Onsager's lower bound for Ac⁷⁴⁺

Ac⁷⁴⁺ (phosphorus-like actinium) has 15 electrons and a fixed nucleus, with H = Σᵢ(−½∇ᵢ² − 89/rᵢ) + W (continuum, nonrelativistic, atomic units), where W sums 1/rᵢⱼ over 105 pairs. Bound its lowest energy E by replacing W with a one-electron potential.

Bounds are rounded outwards (lower ones down, upper ones up). Gaps and percentages come from the printed numbers.

The Hartree–Fock determinant [Ne] 3s² 3p³ ⁴S° gives E ≤ −16836. Its repulsion, 1170, is a spherical Hartree energy of 1348 less X = 178 for exchange and self-interaction. Dropping W leaves hydrogenic shells with 2, 8 and 5 electrons, so E ≥ −89²(2/2 + 8/8 + 5/18) ≥ −18043.

Smear each electron into a unit cloud ∝ exp(−|x − xᵢ|²/s²). By Newton's theorem two clouds repel by at most 1/rᵢⱼ, and the 15 clouds minus any screening charge σ have positive Coulomb energy, a square that we drop. If σ is a sum of Gaussians with charges q and radii a,

W ≥ Σᵢu(rᵢ) − D,  u(r) = Σq erf(r/√(a² + s²))/r − 1/(√(2π)s),  D = ΣΣqq′/√(π(a² + a′²)).

The electrons are now independent, so E is at least the sum of the 15 lowest levels of −½∇² − 89/r + u, less D. One Gaussian, with q = 13.5, a = 0.063 and s = 0.027, makes u = 13.5 erf(r/√0.004698)/r − 1/(0.027√(2π)) and D = 13.5²/(0.063√(2π)) ≤ 1154.09. Sturm counts bound the levels from below, per electron: 1s² −3758.69, 2s² −838.90, 2p⁶ −826.05, 3s² −359.70, 3p³ −353.37, so E ≥ −15930.99 − 1154.09 ≥ −17086.

Mean radii run from 0.017 to 0.16, so let each electron take, at each r, the allowed s that makes u largest. Each row refits the parameters (the first four rows start from the later ones), and its gap is measured from −16836.

Gaussians in σ | total charge | allowed widths | E ≥ | gap | gap/X | seconds
1 | 13.5 | 0.027 | −17086 | 250 | 1.40 | 0.5
3 | 15.1 | 0.026 | −17066 | 230 | 1.29 | 0.4
3 | 14.95 | 0.019, 0.05 | −17020 | 184 | 1.03 | 0.5
3 | 15.1 | 0.015, 0.027, 0.061 | −17005 | 169 | 0.949 | 0.4
1 | 12.8 | all | −17031 | 195 | 1.10 | 0.3
2 | 14.5 | all | −16996 | 160 | 0.899 | 0.4
3 | 14.9 | all | −16992 | 156 | 0.876 | 1

Of the first row's gap, more Gaussians alone remove 8.0%, free widths alone 22%, and both 38%.

With the single width 0.026, (q, a) = (1.4, 0.028), (6.9, 0.051), (6.8, 0.13) gives D ≤ 1189.51 and, per electron, the lower bounds 1s² −3748.92, 2s² −838.19, 2p⁶ −824.42, 3s² −354.78, 3p³ −348.62, so E ≥ −15876.16 − 1189.51 ≥ −17066.

The last row's (q, a) = (1.8, 0.017), (6.7, 0.05), (6.4, 0.14) gives D ≤ 1226.25 (the unrounded sum of self-energies near 76.0, 358, 117 and cross terms near 258, 92.2, 325). At a few radii, with one term for each Gaussian and the smeared electron's self-energy last, adding the terms as rounded:

r | best s | u(r) | screened charge 89 − ru
0.01 | 0.012 | 91 + 145 + 51 − 33 = 254 | 86.5
0.02 | 0.015 | 71 + 138 + 51 − 27 = 233 | 84.3
0.05 | 0.025 | 35.3 + 106.4 + 48.8 − 16.0 = 174.5 | 80.3
0.1 | 0.045 | 17.9 + 64.6 + 42.5 − 8.9 = 116.1 | 77.4
0.2 | 0.090 | 9.0 + 33.3 + 29.1 − 4.4 = 67.0 | 75.6

Its lowest levels, beside those of the bare nucleus:

subshell | electrons | −89²/2n² | level ≥ | running sum
1s | 2 | −3961 | −3721.38 | −7442.76
2s | 2 | −990 | −835.93 | −9114.62
2p | 6 | −990 | −821.00 | −14040.62
3s | 2 | −440 | −348.45 | −14737.52
3p | 3 | −440 | −342.57 | −15765.23

So E ≥ −15765.23 − 1226.25 ≥ −16992, and the gap of 156 is 0.93% of the upper bound's size and 13% of the repulsion. Deleting each Gaussian in turn, without refitting, costs 69, 360 and 119.

Evaluating each step in the determinant splits the gap (uncertified):

source | first row | last row
smearing | 123.0 | 71.9
square: clouds about their mean | 105.2 | 82.4
square: that mean minus σ | 18.9 | 0.1
the rest: orbital relaxation, mesh and rounding | 2.9 | 1.6

The hole energy, u minus the potential of σ, stands in for exchange. Per electron:

orbital | ⟨r⟩ | s there | exchange | hole energy | ratio
1s | 0.017 | 0.014 | −31.0 | −46.6 | 1.5
2s | 0.070 | 0.032 | −11.6 | −20.4 | 1.8
2p | 0.059 | 0.028 | −11.5 | −23.2 | 2.0
3s | 0.16 | 0.071 | −4.51 | −9.48 | 2.1
3p | 0.15 | 0.067 | −4.92 | −10.2 | 2.1

Summed over the determinant's electrons, hole energies overshoot exchange by 31, 88 and 26 in shells n = 1, 2 and 3. The gap is 46% of the 3p orbital's binding energy, 339.